Critical couplings of the tail 1/r³ + 4/r⁴ outside a hard core, from Birman–Schwinger traces

In the continuum in three dimensions, H = −∇² − g v(r) (ħ = 1, mass ½), with v(r) = 1/r³ + 4/r⁴ outside a hard core at r = 1, where the wavefunction vanishes. Bound states with ℓ = 0 appear at couplings g₁ < g₂ < …. Bound the first two from the sums Tₙ = Σⱼ gⱼ⁻ⁿ, then repeat for ℓ = 1 and for ℓ = 2.

Bounds are rounded outwards (lower ones down, upper ones up). Percentages come from the printed numbers.

At zero energy the decaying radial function is f/r, with f″ = −g v f and f(∞) = 1. It fits the core when the Jost function D(g) = f(1) vanishes. In f = Σ(−g)ⁿfₙ, with f₀ = 1, the step from v fₙ to fₙ₊₁ turns r^(−p) into r^(2−p)/((p − 2)(p − 1)). With D = Σ(−g)ⁿdₙ:

v f₀ = 1/r³ + 4/r⁴
f₁ = 1/(2r) + 2/(3r²)
d₁ = 1/2 + 2/3 = 7/6 ≈ 1.166667
v f₁ = 1/(2r⁴) + 8/(3r⁵) + 8/(3r⁶)
f₂ = 1/(12r²) + 2/(9r³) + 2/(15r⁴)
d₂ = 1/12 + 2/9 + 2/15 = 79/180 ≈ 0.4388889
v f₂ = 1/(12r⁵) + 5/(9r⁶) + 46/(45r⁷) + 8/(15r⁸)
f₃ = 1/(144r³) + 1/(36r⁴) + 23/(675r⁵) + 4/(315r⁶)
d₃ = 1/144 + 1/36 + 23/675 + 4/315 = 6161/75600 ≈ 0.08149471
v f₃ = 1/(144r⁶) + 1/(18r⁷) + 98/(675r⁸) + 704/(4725r⁹) + 16/(315r¹⁰)
f₄ = 1/(2880r⁴) + 1/(540r⁵) + 7/(2025r⁶) + 88/(33075r⁷) + 2/(2835r⁸)
d₄ = 1/2880 + 1/540 + 7/2025 + 88/33075 + 2/2835 = 57293/6350400 ≈ 0.009021951
d₅ = 198629/299376000, d₆ ≈ 0.00003477453

Decimals are shown rounded, and later steps use unrounded values. D is the determinant Π(1 − g/gⱼ) of a positive kernel, so T₁ = d₁, T₂ = d₁T₁ − 2d₂, and so on by Newton's identities:

T₂ = 49/36 − 79/90 = 29/60 ≈ 0.4833333
T₃ = 203/360 − 553/1080 + 6161/25200 = 22403/75600 ≈ 0.2963360
T₄ = 22403/64800 − 2291/10800 + 6161/64800 − 57293/1587600 = 2831/14700 ≈ 0.1925850
T₅ ≈ 0.1268049, T₆ ≈ 0.08377018

Positivity means Tₙ^(−1/n) < g₁ < Tₙ₋₁/Tₙ. By Bonferroni's inequalities, the first zero of D cut off at order n is a lower bound for odd n and an upper one for even n. A validated node count gives 1.5118833 < g₁ < 1.5118834, and brackets give each printed bound's relative error, from the middle of that interval.

n | Tₙ^(−1/n) | Tₙ₋₁/Tₙ | zero at order n
1 | 0.85 (44%) | none | 0.85 (44%)
2 | 1.438 (4.9%) | 2.42 (60%) | none
3 | 1.499 (0.85%) | 1.64 (8.5%) | 1.40 (7.4%)
4 | 1.5095 (0.16%) | 1.539 (1.8%) | 1.530 (1.2%)
5 | 1.51137 (0.034%) | 1.5188 (0.46%) | 1.5105 (0.091%)
6 | 1.51176 (0.0082%) | 1.5138 (0.13%) | 1.511965 (0.0054%)

Four traces also define a 2×2 Ritz problem, (T₁ − gT₂)(T₃ − gT₄) = (T₂ − gT₃)², or g² − 15.46266g + 21.28311 = 0. Its roots G₁ ≈ 1.52727 and G₂ ≈ 13.935 give g₁ ≤ 1.528, 1.7 times closer than T₃/T₄, and g₂ ≤ 13.94. Taking G₂⁻⁴ ≈ 0.0000265 out of T₄ raises that trace's bound from 1.509539 to g₁ ≥ 1.509591, which removes 2.2% of its error. Taking G₁⁻² ≈ 0.42871 out of T₂ gives g₂ ≥ 4.27, which is 22% below the node count's g₂ ≈ 5.4540.

For ℓ = 1, the divisor is (p − 2)(p + 1):
v f₀ = 1/r³ + 4/r⁴
f₁ = 1/(4r) + 2/(5r²)
d₁ = 1/4 + 2/5 = 13/20 = 0.65
v f₁ = 1/(4r⁴) + 7/(5r⁵) + 8/(5r⁶)
f₂ = 1/(40r²) + 7/(90r³) + 2/(35r⁴)
d₂ = 1/40 + 7/90 + 2/35 = 403/2520 ≈ 0.1599206
v f₂ = 1/(40r⁵) + 8/(45r⁶) + 116/(315r⁷) + 8/(35r⁸)
f₃ = 1/(720r³) + 2/(315r⁴) + 29/(3150r⁵) + 4/(945r⁶)
d₃ = 1/720 + 2/315 + 29/3150 + 4/945 = 1601/75600 ≈ 0.02117725
v f₃ = 1/(720r⁶) + 1/(84r⁷) + 109/(3150r⁸) + 194/(4725r⁹) + 16/(945r¹⁰)
f₄ = 1/(20160r⁴) + 1/(3360r⁵) + 109/(170100r⁶) + 97/(165375r⁷) + 2/(10395r⁸)
d₄ = 1/20160 + 1/3360 + 109/170100 + 97/165375 + 2/10395 ≈ 0.001766968
T₂ = 169/400 − 403/1260 = 2587/25200 ≈ 0.1026587
T₃ = 33631/504000 − 5239/50400 + 1601/25200 = 13261/504000 ≈ 0.02631151
T₄ ≈ 0.017102480 − 0.016417249 + 0.013765212 − 0.007067871 ≈ 0.007382572
Then g² − 31.97996g + 100.0711 = 0, so 3.411 ≤ g₁ ≤ 3.516 and, from T₂, 6.78 ≤ g₂ ≤ 28.5.

For ℓ = 2, the divisor is (p − 2)(p + 3):
v f₀ = 1/r³ + 4/r⁴
f₁ = 1/(6r) + 2/(7r²)
d₁ = 1/6 + 2/7 = 19/42 ≈ 0.4523810
v f₁ = 1/(6r⁴) + 20/(21r⁵) + 8/(7r⁶)
f₂ = 1/(84r²) + 5/(126r³) + 2/(63r⁴)
d₂ = 1/84 + 5/126 + 2/63 = 1/12 ≈ 0.08333333
v f₂ = 1/(84r⁵) + 11/(126r⁶) + 4/(21r⁷) + 8/(63r⁸)
f₃ = 1/(2016r³) + 11/(4536r⁴) + 2/(525r⁵) + 4/(2079r⁶)
d₃ = 1/2016 + 11/4536 + 2/525 + 4/2079 = 6169/712800 ≈ 0.008654602
v f₃ = 1/(2016r⁶) + 5/(1134r⁷) + 383/(28350r⁸) + 892/(51975r⁹) + 16/(2079r¹⁰)
f₄ = 1/(72576r⁴) + 1/(11340r⁵) + 383/(1871100r⁶) + 223/(1091475r⁷) + 2/(27027r⁸)
d₄ = 1/72576 + 1/11340 + 383/1871100 + 223/1091475 + 2/27027 ≈ 0.0005849653
T₂ = 361/1764 − 1/6 = 67/1764 ≈ 0.03798186
T₃ = 1273/74088 − 19/504 + 6169/237600 = 147989/27165600 ≈ 0.005447662
T₄ = 2811791/1140955200 − 67/21168 + 117211/29937600 − 3187267/1362160800 ≈ 0.0008745793
Then g² − 53.29675g + 288.5511 = 0, so 5.815 ≤ g₁ ≤ 6.12 and, from T₃, 9.7 ≤ g₂ ≤ 47.2.

In these two cases node counts give g₁ ≈ 3.4287 and 5.8716, and g₂ ≈ 9.2902 and 13.589, so g₂/g₁ goes from 3.61 to 2.71 and 2.31. Bargmann's 1/T₁ now falls short of g₁ by 55% and 62%, and T₂^(−1/2) by 9.0% and 13%. These intervals don't order the second ℓ = 0 level and the first ℓ = 2 level, which the node count puts at g ≈ 5.4540 and 5.8716.